A particle in a polyomino of 14 squares

· A B C D ·
· E · F · ·
G H I J K L
M · N · · ·

A to N are unit squares. Bound the lowest eigenvalue λ of the continuum −∇² in the lettered region, with ψ = 0 on its walls. Is the five-point finite-difference eigenvalue a bound here?

Bounds are rounded outwards (lower ones down, upper ones up). Gaps and percentages come from the printed bounds.

Enlarging the region lowers λ, so the enclosing 6×4 box gives λ ≥ π²(1/36 + 1/16) ≥ 0.8910. Rounding it into a disc of the same area 14 also lowers it (Faber–Krahn), so λ ≥ 2.4048²π/14 ≥ 1.297. Along a wall-to-wall chord of length ℓ, the kinetic energy is at least π²/ℓ² per unit probability. Summed over the axis-parallel chords through a point, 1/ℓ² is 1/36 + 1/9 = 5/36 in H and J; 1/16 + 1/9 = 25/144 in A and C; 1/36 + 1/4 = 5/18 in G and I; 1/36 + 1 = 37/36 in K and L; 1/16 + 1 = 17/16 in B and D; 1/9 + 1 = 10/9 in E and F; and no less in M and N. So λ ≥ 5π²/36 ≥ 1.370.

The inscribed 6×1 rectangle GHIJKL gives λ ≤ 37π²/36 ≤ 10.15. A better trial state mixes the normalized ground states of four rectangles, each extended by zero: u₁ on GHIJKL (6×1, level 10.15), u₂ on ABCD (4×1, level 10.49), u₃ on CFJ (1×3, level 10.97) and u₄ on IN (1×2, level 12.34). Where they overlap, (∫uᵢuⱼ, ∫∇uᵢ·∇uⱼ) is (0.178, 0.245) for u₁u₃; (0.299, 0.821) for u₁u₄; (0.207, 0.356) for u₂u₃. These are rounded to the safe side, and ψ = 10u₁ + 5u₂ + 8u₃ + 4u₄ has ∫ψ² ≥ 273.96 and ∫|∇ψ|² ≤ 2310.13, so λ ≤ 8.433.

Hersch's method gives each shared edge its own number p, and adds p∫ψ² over that edge to the energy on one side and −p∫ψ² on the other, which changes nothing in total. Each square then separates into intervals with these Robin coefficients at their ends (∞ at walls), and λ is at least the lowest square's level. The table gives each interval's two coefficients and its ground state, with rounded constants and coordinates measured within the square, and adds up the exact levels, each rounded down.

square | x ends: ground state | y ends: ground state | level ≥
A | (∞, 1.5): sin(2.17x) | (−0.6, ∞): sin(1.05(1−y)) | 4.72 + 1.10 = 5.82
B | (−1.5, −1.6): cosh(2.02x − 0.95) | (∞, ∞): sin(πy) | −4.10 + 9.86 = 5.76
C | (1.6, 2.1): cos(1.67x − 0.77) | (0.3, ∞): sin(1.74(1−y)) | 2.77 + 3.03 = 5.80
D | (−2.1, ∞): sinh(2.03(1−x)) | (∞, ∞): sin(πy) | −4.12 + 9.86 = 5.74
E | (∞, ∞): sin(πx) | (−2, 0.6): cosh(2.04(1−y) + 0.30) | 9.86 − 4.16 = 5.70
F | (∞, ∞): sin(πx) | (−1.9, −0.3): cosh(2.00(1−y) − 0.15) | 9.86 − 3.99 = 5.87
G | (∞, −0.8): sin(0.759x) | (2.1, ∞): sin(2.31(1−y)) | 0.57 + 5.33 = 5.90
H | (0.8, −0.1): cos(0.707x − 0.85) | (∞, 2): sin(2.29y) | 0.49 + 5.23 = 5.72
I | (0.1, 0.3): cos(0.615x − 0.16) | (2.1, ∞): sin(2.31(1−y)) | 0.37 + 5.33 = 5.70
J | (−0.3, 2): sin(0.831(1−x) + 0.39) | (∞, 1.9): sin(2.27y) | 0.68 + 5.14 = 5.82
K | (−2, 2.1): sinh(2.00(1−x) + 1.8) | (∞, ∞): sin(πy) | −4.00 + 9.86 = 5.86
L | (−2.1, ∞): sinh(2.03(1−x)) | (∞, ∞): sin(πy) | −4.12 + 9.86 = 5.74
M | (∞, ∞): sin(πx) | (∞, −2.1): sinh(2.03y) | 9.86 − 4.12 = 5.74
N | (∞, ∞): sin(πx) | (∞, −2.1): sinh(2.03y) | 9.86 − 4.12 = 5.74

Hence λ ≥ 5.70, set by E and I. Subdividing tightens this. Each row below uses the optimal p on its grid for the lower bound, and Rayleigh–Ritz with piecewise biquadratic functions for the upper one. Graded parts grow as 1:3:5:… from both ends.

parts per side | numbers p | functions | lower | upper | gap/upper | time
1 | 14 | 28 | 5.76 | 7.12 | 19% | 20 ms
2 equal | 84 | 168 | 6.13 | 7.02 | 13% | 30 ms
4 equal | 392 | 784 | 6.51 | 6.94 | 6.2% | 50 ms
8 equal | 1680 | 3360 | 6.72 | 6.91 | 2.7% | 0.2 s
8 graded | 1680 | 3360 | 6.801 | 6.894 | 1.3% | 0.2 s
16 graded | 6944 | 13888 | 6.863 | 6.890 | 0.39% | 0.9 s

The certificate's 5.70 closes 78% of the gap between the chords' 1.370 and the upper bound 6.890.

On a box, the five-point Laplacian always underestimates λ. On this region it gives, in floating point:

spacing | inner points | eigenvalue | verdict
1/2 | 28 | 7.083 | too high
1/3 | 84 | 7.222 | too high
1/4 | 168 | 7.184 | too high
1/6 | 420 | 7.099 | too high
1/8 | 784 | 7.045 | too high
1/12 | 1848 | 6.988 | too high
1/16 | 3360 | 6.959 | too high
1/24 | 7728 | 6.932 | too high

So it is not a lower bound here.